Forces and potentials from energy bounds for ¹Σg⁺, ³Σu⁺ and ¹Σu⁺ in Be₃¹⁰⁺ (line, R = 1.25 bohr)

Two electrons move in the continuum around fixed nuclei: Be(1), Be(2) and Be(3) lie on a line in that order, with spacing R, where R = 1.25. In atomic units Ĥ = h₁ + h₂ + 1/r₁₂, with h = −∇²/2 − 4/r_Be(1) − 4/r_Be(2) − 4/r_Be(3). Energies omit the nuclear repulsion, 2·16/1.25 + 16/2.5 = 32. The point group is D∞h, of whose rotations about the z axis only multiples of 45° are used to sort the states. In each of the sectors ¹Σg⁺ (totally symmetric), ³Σu⁺ (transforming like z) and ¹Σu⁺, the levels are E₀ ≤ E₁ ≤ …, with each multiplet counted once. What does an enclosure of E₀ prove about the exact state?

Bounds are rounded outwards (lower ones and ρ down, upper ones up), and the factor 2λ + 2c − s is rounded up. Relative widths come from the printed numbers.

Certified lower bounds on the levels of h include −14.496 (1σg), −12.897 (1σu), −12.670 (2σg) and −7.368 (2σu). Their sums bound the levels of Ĥ, as the repulsion is positive. Bazley's projection, 1/r₁₂ ≥ (Q r₁₂ Q)⁻¹ with Q spanned by the pairs of 36 orbitals, restores part of it:

sector | some low configurations without repulsion | Bazley's E₀ ≥ | Bazley's E₁ ≥
¹Σg⁺ | (1σg)² −28.992, 1σg 2σg −27.166, (1σu)² −25.794 | −27.230 | −25.942
³Σu⁺ | 1σg 1σu −27.393, 1σu 2σg −25.567, 1σg 2σu −21.864 | −26.617 | −25.099
¹Σu⁺ | 1σg 1σu −27.393, 1σu 2σg −25.567, 1σg 2σu −21.864 | −26.493 | −23.505

A normalized ψ of K correlated Gaussians has λ = ⟨Ĥ⟩ and r = (Ĥ − λ)ψ. Even with half its kinetic energy, h is certified to stay above −27. So with T the electrons' kinetic energy and any s > 0, Ĥ + c ≥ (T + s)/2 for c = 54 + s/2. Given ρ ≤ E₁ and μ ≥ ⟨r|(Ĥ + c)⁻¹|r⟩, the weighted Temple inequality bounds λ − E₀ by ε = μ(ρ + c)/(ρ − λ). Where Bazley's bound on E₀ is closer, ε is the distance to that. The part χ of ψ orthogonal to the exact state lies above ρ and has ⟨χ|Ĥ − E₀|χ⟩ ≤ ε, so ‖χ‖² ≤ b = ε/(ρ − λ) and ⟨χ|T|χ⟩ ≤ τ = 2ε + (2λ + 2c − s)b. By hydrogen's inequality ⟨χ|1/r|χ⟩ ≤ ‖χ‖‖∇χ‖, its 1/r₁₂ is at most √(bτ), and its Σ1/r over both electrons twice that. For an operator A ≥ 0, √⟨A⟩ obeys the triangle inequality, so the exact mean lies between the two values (√⟨ψ|A|ψ⟩ ± √⟨χ|A|χ⟩)², once the larger is divided by 1 − b. Each step is rounded outwards, with μ covering the rounding of λ, and each ± has one more unit in its last digit for the rounding of the root before it.

¹Σg⁺ has ρ = −25.942, s = 10 and c = 59. Some smaller bases give:

K | λ | μ | ε | b | τ | √(T in ψ) ± √τ | exact T
32 | −27.134 | 0.0130 | 0.096 | 0.0806 | 4.53 | 3.65 ± 2.14 | [2, 37]
64 | −27.1388 | 0.00148 | 0.0409 | 0.0342 | 1.92 | 3.65 ± 1.40 | [5, 27]
128 | −27.13933 | 7.71×10⁻⁵ | 0.00213 | 0.00178 | 0.0999 | 3.655 ± 0.318 | [11.1, 15.9]

At K = 256 (62 s), λ = −27.139361 and μ = 8.03×10⁻⁶. Rounding up, ε = 0.000222, b = 0.000222/1.197361 = 0.000186, τ = 2·0.000222 + 53.73·0.000186 = 0.0105 and √(bτ) = 0.00140.

A | mean in ψ | its root ± √(bound in χ) | exact mean | relative width
T | 13.3585 | 3.655 ± 0.104 | [12.6, 14.2] | 12%
1/r₁₂ | 1.37652 | 1.1733 ± 0.0376 | [1.28, 1.47] | 14%
Σ1/r_Be(1) | 2.40842 | 1.5519 ± 0.0531 | [2.24, 2.58] | 14%
Σ1/r_Be(2) | 5.65175 | 2.3773 ± 0.0531 | [5.40, 5.91] | 9.0%

³Σu⁺ has ρ = −25.099, s = 10 and c = 59. Some smaller bases give:

K | λ | μ | ε | b | τ | √(T in ψ) ± √τ | exact T
32 | −26.606 | 0.00625 | 0.011 | 0.00730 | 0.422 | 3.903 ± 0.651 | [10, 21]
64 | −26.6088 | 0.000506 | 0.0082 | 0.00544 | 0.315 | 3.903 ± 0.563 | [11.1, 20.1]
128 | −26.609014 | 3.52×10⁻⁵ | 0.000791 | 0.000524 | 0.0303 | 3.903 ± 0.176 | [13.8, 16.7]

At K = 256 (62 s), λ = −26.609025 and μ = 5.24×10⁻⁶. Rounding up, ε = 0.000118, b = 0.000118/1.510025 = 7.82×10⁻⁵, τ = 2·0.000118 + 54.79·7.82×10⁻⁵ = 0.00453 and √(bτ) = 0.000596.

A | mean in ψ | its root ± √(bound in χ) | exact mean | relative width
T | 15.23458 | 3.9032 ± 0.0675 | [14.7, 15.8] | 7.2%
1/r₁₂ | 0.76107 | 0.8724 ± 0.0246 | [0.718, 0.805] | 11%
Σ1/r_Be(1) | 3.11902 | 1.7661 ± 0.0347 | [2.99, 3.25] | 8.3%
Σ1/r_Be(2) | 4.41313 | 2.1007 ± 0.0347 | [4.26, 4.57] | 7.0%

¹Σu⁺ has ρ = −23.505, s = 10 and c = 59. Some smaller bases give:

K | λ | μ | ε | b | τ | √(T in ψ) ± √τ | exact T
32 | −26.4766 | 0.00532 | 0.0164 | 0.00552 | 0.337 | 3.977 ± 0.582 | [11.5, 20.9]
64 | −26.47867 | 0.000524 | 0.00626 | 0.00211 | 0.129 | 3.977 ± 0.361 | [13.0, 18.9]
128 | −26.478867 | 3.82×10⁻⁵ | 0.000456 | 0.000154 | 0.00939 | 3.9773 ± 0.0971 | [15.0, 16.7]

At K = 256 (59 s), λ = −26.4788789 and μ = 5.35×10⁻⁶. Rounding up, ε = 0.0000639, b = 0.0000639/2.9738789 = 2.15×10⁻⁵, τ = 2·0.0000639 + 55.05·2.15×10⁻⁵ = 0.00132 and √(bτ) = 0.000169.

A | mean in ψ | its root ± √(bound in χ) | exact mean | relative width
T | 15.81862 | 3.9773 ± 0.0365 | [15.52, 16.12] | 3.8%
1/r₁₂ | 0.86612 | 0.9307 ± 0.0131 | [0.841, 0.891] | 5.8%
Σ1/r_Be(1) | 3.00695 | 1.7341 ± 0.0185 | [2.94, 3.08] | 4.7%
Σ1/r_Be(2) | 4.77700 | 2.1856 ± 0.0185 | [4.69, 4.86] | 3.6%

The total energy E is E₀ ∈ [λ − ε, λ] plus the centres' own 32. The virial theorem gives the force on a uniform stretch, −R dE/dR = E + ⟨T⟩:

state | E | E + ⟨T⟩ | dE/dR | the frame tends to
¹Σg⁺ | [4.8604, 4.8607] | [17.4604, 19.0607] | [−15.3, −13.9] | expand
³Σu⁺ | [5.3908, 5.3910] | [20.0908, 21.1910] | [−16.96, −16.07] | expand
¹Σu⁺ | [5.5210, 5.5212] | [21.0410, 21.6412] | [−17.32, −16.83] | expand

The exact means are ordered (with overlapping ones in braces) as follows.
T: ¹Σg⁺ < {³Σu⁺, ¹Σu⁺}
1/r₁₂: ³Σu⁺ < ¹Σu⁺ < ¹Σg⁺
Σ1/r_Be(1): ¹Σg⁺ < {¹Σu⁺, ³Σu⁺}
Σ1/r_Be(2): ³Σu⁺ < ¹Σu⁺ < ¹Σg⁺